An acceptor in a spherical valence band without spin–orbit coupling under uniaxial strain

The Luttinger parameters are γ₁ = 1 and γ₂ = γ₃ = 0.3. With spin-1 matrices J, in effective atomic units, H = 1.1p² − 0.9(p·J)² − J_z² − 1/r. Enclose E, the lowest level with F_z = L_z + J_z = 1 and even parity, in the 3D continuum.

Bounds are rounded outwards (lower ones down, upper ones up). Gaps and percentages come from the printed numbers.

The bands' inverse masses are 0.4 and 2.2. At p = 0 the states J_z = 1, 0, −1 have energies −1, 0 and −1, so the lowest edge is E₀ = −1. The kinetic energy is ½p·Gp for a 9×9 matrix G, whose symmetric choice has eigenvalues −0.5 (×3), 1.3 (×5) and 4. The momenta commute, so 0.9iε_abc J_c can be added to G_ab for free, which makes them 0.4 (×8) and 5.8.

The kinetic energy is at least 0.2p², and the sector's lowest Coulomb level has n = 1, so E ≥ −1/(2·0.4·1²) − 1 ≥ −2.2500. From above, the trial function e^(−λr) with nℓ, m, spin = 1s, 0, 1 has ⟨H⟩ = 0.5λ² − λ − 1, and λ = 1 gives E ≤ −1.5.

To prove E ≥ ε, show that H − ε has no negative eigenvalue. For a share t of the kinetic energy, write H − ε = [t(p² + λ²)/2 − 1/r] + W. The bracket is diagonal in the Sturmians, which are Coulomb functions with the common exponent λ and ⟨1/r⟩ = 1. Its entries are tλn − 1, with n = radial nodes + ℓ + 1, so only the first few are negative. W is a sum of squares ‖Xψ‖². Projecting each Xψ on a few Sturmians can only lower it, and leaves a finite matrix (Bazley–Fox).

Take t = 0.39, λ = 2.2 and ε = −1.9439, so that W = ½p·(G − 0.39)p + diag(0.0001, 1.0001, 0.0001). Drop the last term, which is positive. Let c₁ to c₁₀ be ψ's coefficients on (nℓ, m, spin) = (1s, 0, 1), (2s, 0, 1), (3s, 0, 1), (3d, 2, −1), (3d, 1, 0), (3d, 0, 1), (4s, 0, 1), (4d, 2, −1), (4d, 1, 0), (4d, 0, 1). The bracket is nonnegative on all others, and on these it gives
  −0.142c₁² + 0.716c₂² + 1.574c₃² + 1.574c₄² + 1.574c₅² + 1.574c₆² + 2.432c₇² + 2.432c₈² + 2.432c₉² + 2.432c₁₀².
Projected on n ≤ 3, the term in p·(G − t)p adds
  0.6039(c₁ + (√2/3)c₂ − (√3/3)c₃ + (120/61)c₄ − (60√2/61)c₅ + (20√6/61)c₆ − (1/3)c₇ + (20√6/61)c₈ − (20√3/61)c₉ + (20/61)c₁₀)²
  + 0.6710(c₂ − (√2/2)c₇ + (60√3/61)c₈ − (30√6/61)c₉ + (30√2/61)c₁₀)²
  + 0.05215(c₄ − 0.5281c₅ + 0.3049c₆ + (√6/6)c₈ − 0.2156c₉ + 0.1245c₁₀)²
  + 0.01813(c₅ − 0.1570c₆ + (√6/6)c₉ − 0.06409c₁₀)²
  + 0.01440(c₆ + (√6/6)c₁₀)²
  + 0.04346(c₈ − 0.5281c₉ + 0.3049c₁₀)²
  + 0.01511(c₉ − 0.1570c₁₀)²
  + 0.01200(c₁₀)².
The sum has the diagonal 0.462, 1.52, 1.78, 3.96, 2.78, 1.98, 2.83, 4.82, 3.63, 2.84. Eliminating c₁₀ down to c₁ gives the pivots 2.84, 3.47, 3.89, 2.59, 1.94, 2.45, 2.71, 1.63, 0.999, 0.025. With no negative pivots, E ≥ −1.9439.

Now every square is projected on n ≤ N + 1 and ℓ ≤ max ℓ + 1. The upper bound is Rayleigh–Ritz's on n ≤ N, with its own λ, and both are checked in interval arithmetic.
N | max ℓ | functions | λ | t | lower | upper | gap/binding | seconds, given λ
1 | 0 | 1 | 2.1 | 0.398 | −1.909 | −1.50 | 0.49 | 0.1
2 | 1 | 2 | 2.1 | 0.39 | −1.879 | −1.50 | 0.45 | 0.1
3 | 2 | 6 | 2 | 0.398 | −1.855 | −1.815 | 0.047 | 0.1
5 | 4 | 17 | 2 | 0.398 | −1.8472 | −1.8379 | 0.011 | 0.2
7 | 5 | 31 | 2 | 0.398 | −1.8451 | −1.8416 | 0.0042 | 0.2
10 | 6 | 64 | 2 | 0.398 | −1.84389 | −1.84258 | 0.0016 | 0.2
14 | 7 | 104 | 2 | 0.398 | −1.84341 | −1.84296 | 5.3e-4 | 0.3
20 | 8 | 200 | 2 | 0.39 | −1.84321 | −1.843035 | 2.1e-4 | 0.4
28 | 10 | 358 | 2 | 0.398 | −1.843107 | −1.843048 | 7.0e-5 | 0.9
40 | 13 | 634 | 2 | 0.398 | −1.843072 | −1.843050 | 2.6e-5 | 2
The binding energy obeys 0.843050 ≤ E₀ − E ≤ 0.843072, and relative gaps use its lower end. The earlier lower bounds fall short of the best upper one by 48% (heaviest mass) and 12% (the worked projection).

Keeping only the lowest angular momenta, at N = 20 and the same λ, with t searched afresh:
max ℓ | its weight in ψ at N = 40 (uncertified) | lower | upper
0 | 0.8614 | −1.886 | −1.49
2 | 0.1378 | −1.84353 | −1.8412
4 | 7.2e-4 | −1.84320 | −1.843023
6 | 4.9e-6 | −1.84319 | −1.843035

The best Ritz function's moments (uncertified), with the first trial's in brackets, are ⟨1/r⟩ ≈ 1.72 (1.00), ⟨r⟩ ≈ 0.932 (1.50), ⟨p²⟩ ≈ 3.80 (1.00), ⟨J_z⟩ ≈ 0.767 (1.00) and ⟨J_z²⟩ ≈ 0.982 (1.00).

Varying the coefficient of J_z²:
coefficient of J_z² | E₀ | binding at least | at most
0 | 0 | 0.87086 | 0.87093
−0.5 | −0.5 | 0.85382 | 0.85389
−1 | −1 | 0.84305 | 0.84308
−2 | −2 | 0.82974 | 0.82981
−4 | −4 | 0.81603 | 0.81609

The sector's lowest level of H + gJ_z² is concave in g, and its slope is the mean ⟨J_z²⟩. So the chords between lower bounds at ±g and E ≤ −1.843050 enclose that mean.
g | lower at g | lower at −g | mean ≥ | ≤
0.3 | −1.549023 | −2.138240 | 0.9800 | 0.9840
0.03 | −1.813610 | −1.872547 | 0.9813 | 0.9833
0.003 | −1.840125 | −1.846021 | 0.975 | 0.991